Handy–Bessis bounds for the potential −1/r + 0.25r + 6r³ + 0.5r⁶ (four dimensions, ℓ = 2)

A particle in four dimensions has H = ½p² + V(r), with V = −1/r + 0.25r + 6r³ + 0.5r⁶ and ħ = m = 1. Its angular momentum is ℓ = 2. Bound the lowest level of this sector, E₀.

Bounds, including derived ones, are rounded outwards (lower ones down, upper ones up). Widths and widening factors come from the printed numbers.

The reduced radial function u obeys −0.5u″ + Uu = Eu, with U = 4.375r⁻² − r⁻¹ + 0.25r + 6r³ + 0.5r⁶, and vanishes at the origin like r^(7/2). The lowest state has no node, so μₜ = ∫rᵗ Gu dr, with G = r^(7/2), are the moments of a positive measure. For a test function Gh, (H − E)Gh = GR with
  R = −0.5h″ − 3.5r⁻¹h′ + (0.5r⁶ + 6r³ + 0.25r − r⁻¹ − E)h.
At E = E₀, ∫GRu dr = 0. Taking h = rᵗ gives
  0.5μₜ₊₆ + 6μₜ₊₃ + 0.25μₜ₊₁ − Eμₜ − μₜ₋₁ − 0.5t(t + 6)μₜ₋₂ = 0
With μ₀ = 1, in terms of E, μ₁, μ₋₁, μ₂, μ₃, μ₄ and μ₅,
  μ₆ = 2E − 0.5μ₁ + 2μ₋₁ − 12μ₃
  μ₇ = 2 + 2Eμ₁ + 7μ₋₁ − 0.5μ₂ − 12μ₄
  μ₈ = 16 + 2μ₁ + 2Eμ₂ − 0.5μ₃ − 12μ₅
  μ₉ = −24E + 33μ₁ − 24μ₋₁ + 2μ₂ + 144μ₃ + 2Eμ₃ − 0.5μ₄

Their Hankel matrix must be positive, also when weighted by r⁻¹. For instance,
  μ₄μ₆ − μ₅² = 2Eμ₄ − 0.5μ₁μ₄ − 12μ₃μ₄ + 2μ₄μ₋₁ − μ₅² ≥ 0
  μ₅μ₇ − μ₆² = −4E² + 2Eμ₁ + 48Eμ₃ + 2μ₅ − 8Eμ₋₁ − 0.25μ₁² − 12μ₁μ₃ + 2Eμ₁μ₅ + 2μ₁μ₋₁ − 0.5μ₂μ₅ − 144μ₃² + 48μ₃μ₋₁ − 12μ₄μ₅ + 7μ₅μ₋₁ − 4μ₋₁² ≥ 0
Where that fails, some h has R > 0, which the integral above forbids at E₀. At E = 10.5,
  h = r² − 2.9r + 2.2
  h′ = 2r − 2.9
  h″ = 2
  R = 0.5r⁸ − 1.45r⁷ + 1.1r⁶ + 6r⁵ − 17.4r⁴ + 13.45r³ − 11.225r² + 30r − 28.2 + 7.95r⁻¹
R is positive for r > 0, with minimum 0.10 at r ≈ 0.648. As h > 0 too, the local energy E + R/h exceeds E, and E₀ > 10.5 (Barta).
At E = 14.24,
  h = r⁶ − 8.7r⁵ + 30.3r⁴ − 52.6r³ + 44.9r² − 13.92r − 1.35
  h′ = 6r⁵ − 43.5r⁴ + 121.2r³ − 157.8r² + 89.8r − 13.92
  h″ = 30r⁴ − 174r³ + 363.6r² − 315.6r + 89.8
  R = 0.5r¹² − 4.35r¹¹ + 15.15r¹⁰ − 20.3r⁹ − 29.75r⁸ + 175.09r⁷ − 332.69r⁶ + 399.863r⁵ − 555.442r⁴ + 961.099r³ − 1196.256r² + 863.0833r − 326.056 + 50.07r⁻¹
R is positive for r > 0, with minimum 0.0027 at r ≈ 1.08. Here h changes sign at r ≈ 1.65. Kept only where h < 0, so that hR < 0, the test function is a trial state of energy below E, so E₀ < 14.24.
The table has the best bounds found as more moments are used, each with an exactly checked h. Diagonalization guides the search for E. The interval's width is relative to the first excitation energy in this sector, E₁ − E₀ ≈ 10.8.

moments up to | matrix size | E₀ | width | seconds
r⁶ | 4 | none | — | 0.01
r⁸ | 5 | ≥ 10.8 | — | 0.02
r¹⁰ | 6 | [13.3, 19.6] | 0.58 | 0.04
r¹² | 7 | [13.65, 14.20] | 0.051 | 0.05
r¹⁴ | 8 | [14.071, 14.20] | 0.012 | 0.09
r¹⁶ | 9 | [14.076, 14.0948] | 0.0017 | 0.1
r²⁰ | 11 | [14.08990, 14.09025] | 3.2×10⁻⁵ | 0.2
r²⁴ | 13 | [14.0900892, 14.0900935] | 4.0×10⁻⁷ | 0.2
r²⁸ | 15 | [14.0900913, 14.0900915] | 1.9×10⁻⁸ | 0.3

With moments up to r¹²: leaving out the matrix weighted by r⁻¹ widens the interval to [−14.0, 37.5], by a factor of 94. Any positive factor may multiply both the measure and the test function, which changes the recursion. With moments up to r¹², and factors scaled to the diagonalized state's size:

factor | E₀ | width
exp(−2r) | [14.02, 14.45] | 0.040
exp(−5r) | [13.91, 14.26] | 0.032
exp(−10r) | [13.65, 14.59] | 0.087
exp(−r²) | [14.081, 14.15] | 0.0064
exp(−2r²) | [14.082, 14.099] | 0.0016
exp(−6r²) | [−55.5, 15.9] | 6.6

With the factor exp(−2r²),
  R = −0.5h″ + (4r − 3.5r⁻¹)h′ + (0.5r⁶ + 6r³ − 8r² + 0.25r + 16 − r⁻¹ − E)h
  0.5μₜ₊₆ + 6μₜ₊₃ − 8μₜ₊₂ + 0.25μₜ₊₁ + [4(t + 4) − E]μₜ − μₜ₋₁ − 0.5t(t + 6)μₜ₋₂ = 0
At E = 14.04,
  h = r⁴ − 4r³ + 4.9r² − 3.04r + 2.74
  h′ = 4r³ − 12r² + 9.8r − 3.04
  h″ = 12r² − 24r + 9.8
  R = 0.5r¹⁰ − 2r⁹ + 2.45r⁸ + 4.48r⁷ − 30.63r⁶ + 61.65r⁵ − 40.48r⁴ − 14.855r³ + 10.124r² + 31.6666r − 30.7896 + 7.9r⁻¹
R is positive for r > 0, with minimum 0.010 at r ≈ 0.711. Also h > 0, so E₀ > 14.04.
At E = 14.3,
  h = r² − r − 1.24
  h′ = 2r − 1
  h″ = 2
  R = 0.5r⁸ − 0.5r⁷ − 0.62r⁶ + 6r⁵ − 14r⁴ + 0.81r³ + 19.37r² − 7.01r − 9.108 + 4.74r⁻¹
R is positive for r > 0, with minimum 0.058 at r ≈ 0.758. Here h changes sign at r ≈ 1.72, so E₀ < 14.3.

moments up to | E₀ with this factor | width | seconds
r⁶ | none | — | 0.02
r⁸ | [13.3, 14.24] | 0.087 | 0.04
r¹⁰ | [14.056, 14.22] | 0.015 | 0.04
r¹² | [14.082, 14.099] | 0.0016 | 0.06
r¹⁴ | [14.0885, 14.09052] | 1.9×10⁻⁴ | 0.07
r¹⁶ | [14.090069, 14.09030] | 2.1×10⁻⁵ | 0.09
r²⁰ | [14.0900896, 14.0900928] | 3.0×10⁻⁷ | 0.1

Together, these bounds put E₀ in [14.0900913, 14.0900915].

Perturbation theory about the Coulomb potential −17.5/r, whose lowest state is r^(7/2) exp(−5r), multiplies that state by 1 + h₁ + h₂ + …, with
  h₁ = (4950000r − 674331r² − 480060r³ − 360045r⁴ − 32760r⁵ − 22750r⁶ − 15000r⁷)/1050000
Its partial sums, of the terms as rounded, compare with the best bounds on E₀ as follows.

order | energy term | sum | (sum − nearer bound)/(E₁ − E₀)
0 and 1 | ≈ 16.21 | 16.21 | 0.20
2 | ≈ −5.68 | 10.53 | −0.33
3 | ≈ 43.21 | 53.74 | 3.7
4 | ≈ −1606.71 | −1552.97 | −150

Let E* be the lowest level for ℓ = 3. With test functions r^(9/2) exp(−2r²) h,
  R = −0.5h″ + (4r − 4.5r⁻¹)h′ + (0.5r⁶ + 6r³ − 8r² + 0.25r + 20 − r⁻¹ − E)h
  0.5μₜ₊₆ + 6μₜ₊₃ − 8μₜ₊₂ + 0.25μₜ₊₁ + [4(t + 5) − E]μₜ − μₜ₋₁ − 0.5t(t + 8)μₜ₋₂ = 0
  μ₆ = −40 + 2E − 0.5μ₁ + 2μ₋₁ + 16μ₂ − 12μ₃
  μ₇ = 2 − 48μ₁ + 2Eμ₁ + 9μ₋₁ − 0.5μ₂ + 16μ₃ − 12μ₄
  μ₈ = 20 + 2μ₁ − 56μ₂ + 2Eμ₂ − 0.5μ₃ + 16μ₄ − 12μ₅
At E = 18.86,
  h = r⁴ − 3.8r³ + 4.4r² − 2.72r + 2.605
  h′ = 4r³ − 11.4r² + 8.8r − 2.72
  h″ = 12r² − 22.8r + 8.8
  R = 0.5r¹⁰ − 1.9r⁹ + 2.2r⁸ + 4.64r⁷ − 29.4975r⁶ + 57.05r⁵ − 35.33r⁴ − 12.442r³ − 1.504r² + 44.97045r − 38.3103 + 9.635r⁻¹
R is positive for r > 0, with minimum 0.0040 at r ≈ 0.745. Also h > 0, so E* > 18.86.
At E = 19.2,
  h = r² − 0.7r − 1.6
  h′ = 2r − 0.7
  h″ = 2
  R = 0.5r⁸ − 0.35r⁷ − 0.8r⁶ + 6r⁵ − 12.2r⁴ − 3.75r³ + 21.425r² − 4.76r − 10.58 + 4.75r⁻¹
R is positive for r > 0, with minimum 0.069 at r ≈ 0.715. Here h changes sign at r ≈ 1.66, so E* < 19.2.
Moments up to r²⁰ put E* in [18.8845768, 18.8845811], and E* − E₀ in [4.7944853, 4.7944898].